Temple's inequality for the spin-1/2 XXZ model on a graph of six sites and nine bonds

The bonds ⟨ij⟩ are 1–2, 1–3, 1–4, 2–4, 2–5, 3–4, 3–5, 4–6, 5–6. H = Σ J [Δ SᵢᶻSⱼᶻ − SᵢˣSⱼˣ − SᵢʸSⱼʸ], in the sector whose total Sᶻ is N below its maximum. Enclose the lowest eigenvalue E₀ for
  (a) N = 3; J = 4; Δ = 1/2
  (b) N = 3; J = 4; Δ = −1/2

Bounds on energies and overlaps are rounded outwards (lower ones down, upper ones up). Percentages come from the rounded numbers as printed.

(a) No off-diagonal element is positive, so by Perron–Frobenius some ground state is nonnegative and has every symmetry. Up to the site permutation (2 3), and flipping all spins, the amplitudes (with their weights) are ψ₁ on ↓↓↓↑↑↑ (2), ψ₂ on ↓↓↑↓↑↑ (4), ψ₃ on ↓↓↑↑↓↑ (4), ψ₄ on ↓↓↑↑↑↓ (4), ψ₅ on ↓↑↑↓↓↑ (2), ψ₆ on ↓↑↑↓↑↓ (2), ψ₇ on ↓↑↑↑↓↓ (2). The weight w counts the configurations that share an amplitude. H is symmetric for the squared norm Σ wψ², and ⟨H⟩ = Σ wψ(Hψ)/Σ wψ². On the amplitudes, H acts as
  (Hψ)₁ = −(1/2)ψ₁ − 4ψ₂ − 4ψ₃ − 2ψ₇
  (Hψ)₂ = −2ψ₁ + (1/2)ψ₂ − 2ψ₄ − 2ψ₅ − 2ψ₇
  (Hψ)₃ = −2ψ₁ − (1/2)ψ₃ − 4ψ₄ − 2ψ₅ − 2ψ₆
  (Hψ)₄ = −2ψ₂ − 4ψ₃ − (3/2)ψ₄ − 2ψ₅ − 2ψ₆ − 2ψ₇
  (Hψ)₅ = −4ψ₂ − 4ψ₃ − 4ψ₄ − (7/2)ψ₅ − 2ψ₆ − 2ψ₇
  (Hψ)₆ = −4ψ₃ − 4ψ₄ − 2ψ₅ − (1/2)ψ₆
  (Hψ)₇ = −2ψ₁ − 4ψ₂ − 4ψ₄ − 2ψ₅ − (3/2)ψ₇

Delete row and column 5. What is left maps (4, 3, 4, 5, 4, 5) to (−40, −53/2, −38, −95/2, −38, −95/2), so none of its levels is below the smallest entry-by-entry ratio of the second vector to the first (Barta). By interlacing, the second level of these equations is at least β = −10. Then ⟨(H − E₀)(H − β)⟩ ≥ 0 gives E₀ ≥ ⟨H⟩ − σ²/(β − ⟨H⟩), for a state of variance σ² with ⟨H⟩ < β (Temple), while E₀ ≤ ⟨H⟩.

ψ = (2, 2, 2, 3, 4, 2, 3) has Hψ = (−23, −23, −29, −69/2, −52, −29, −73/2), and
  ⟨ψ|ψ⟩ = 8 + 16 + 16 + 36 + 32 + 8 + 18 = 134
  ⟨ψ|Hψ⟩ = −92 − 184 − 232 − 414 − 416 − 116 − 219 = −1673
  ⟨Hψ|Hψ⟩ = 1058 + 2116 + 3364 + 4761 + 5408 + 1682 + 5329/2 = 42107/2
So ⟨H⟩ = −1673/134 ≤ −12.4850 and σ² = (42107/2)/134 − (1673/134)² ≈ 1.2386. In terms of the three sums, Temple's bound is (β⟨ψ|Hψ⟩ − ⟨Hψ|Hψ⟩)/(β⟨ψ|ψ⟩ − ⟨ψ|Hψ⟩), so E₀ ≥ [−10·(−1673) − 42107/2]/[−10·134 + 1673] = −8647/666 ≥ −12.9835.

ψ = (4, 4, 5, 6, 9, 5, 6) has Hψ = (−50, −48, −125/2, −77, −227/2, −129/2, −75), and
  ⟨ψ|ψ⟩ = 32 + 64 + 100 + 144 + 162 + 50 + 72 = 624
  ⟨ψ|Hψ⟩ = −400 − 768 − 1250 − 1848 − 2043 − 645 − 900 = −7854
  ⟨Hψ|Hψ⟩ = 5000 + 9216 + 15625 + 23716 + 51529/2 + 16641/2 + 11250 = 98892
So ⟨H⟩ = −7854/624 = −1309/104 ≤ −12.5865 and σ² = 98892/624 − (7854/624)² ≈ 0.0598. Then E₀ ≥ [−10·(−7854) − 98892]/[−10·624 + 7854] = −3392/269 ≥ −12.6097. This state's squared overlap with the ground state is at least (β − ⟨H⟩)/(β − E₀) (Eckart), and so by the lower bound at least 0.991.

Hence −12.6097 ≤ E₀ ≤ −12.5865, a gap of 0.26% of the trial energy's depth below the best unsymmetrized configuration (at −7/2). Numerically (uncertified) E₀ ≈ −12.5916, so the lower bound has 78% of the slack.

(b) Now
  (Hψ)₁ = (1/2)ψ₁ − 4ψ₂ − 4ψ₃ − 2ψ₇
  (Hψ)₂ = −2ψ₁ − (1/2)ψ₂ − 2ψ₄ − 2ψ₅ − 2ψ₇
  (Hψ)₃ = −2ψ₁ + (1/2)ψ₃ − 4ψ₄ − 2ψ₅ − 2ψ₆
  (Hψ)₄ = −2ψ₂ − 4ψ₃ + (3/2)ψ₄ − 2ψ₅ − 2ψ₆ − 2ψ₇
  (Hψ)₅ = −4ψ₂ − 4ψ₃ − 4ψ₄ + (7/2)ψ₅ − 2ψ₆ − 2ψ₇
  (Hψ)₆ = −4ψ₃ − 4ψ₄ − 2ψ₅ + (1/2)ψ₆
  (Hψ)₇ = −2ψ₁ − 4ψ₂ − 4ψ₄ − 2ψ₅ + (3/2)ψ₇

Delete row and column 4. What is left maps (5, 4, 3, 4, 3, 4) to (−67/2, −28, −45/2, −28, −37/2, −28), so β = −15/2.

ψ = (3, 3, 3, 3, 4, 3, 3) has Hψ = (−57/2, −55/2, −61/2, −67/2, −34, −61/2, −67/2), and
  ⟨ψ|ψ⟩ = 18 + 36 + 36 + 36 + 32 + 18 + 18 = 194
  ⟨ψ|Hψ⟩ = −171 − 330 − 366 − 402 − 272 − 183 − 201 = −1925
  ⟨Hψ|Hψ⟩ = 3249/2 + 3025 + 3721 + 4489 + 2312 + 3721/2 + 4489/2 = 38553/2
So ⟨H⟩ = −1925/194 ≤ −9.9226 and σ² = (38553/2)/194 − (1925/194)² ≈ 0.9038. Then E₀ ≥ [−(15/2)·(−1925) − 38553/2]/[−(15/2)·194 + 1925] = −4839/470 ≥ −10.2958.

ψ = (10, 10, 11, 12, 13, 11, 12) has Hψ = (−103, −99, −221/2, −118, −265/2, −225/2, −116), and
  ⟨ψ|ψ⟩ = 200 + 400 + 484 + 576 + 338 + 242 + 288 = 2528
  ⟨ψ|Hψ⟩ = −2060 − 3960 − 4862 − 5664 − 3445 − 2475 − 2784 = −25250
  ⟨Hψ|Hψ⟩ = 21218 + 39204 + 48841 + 55696 + 70225/2 + 50625/2 + 26912 = 252296
So ⟨H⟩ = −25250/2528 ≤ −9.9881 and σ² = 252296/2528 − (25250/2528)² ≈ 0.0378. Then E₀ ≥ [−(15/2)·(−25250) − 252296]/[−(15/2)·2528 + 25250] ≥ −10.0034. This state's squared overlap with the ground state is at least 0.993.

Hence −10.0034 ≤ E₀ ≤ −9.9881, a gap of 0.16% of the trial energy's depth below the best unsymmetrized configuration (at −1/2). Numerically E₀ ≈ −9.9914, so the lower bound has 78% of the slack.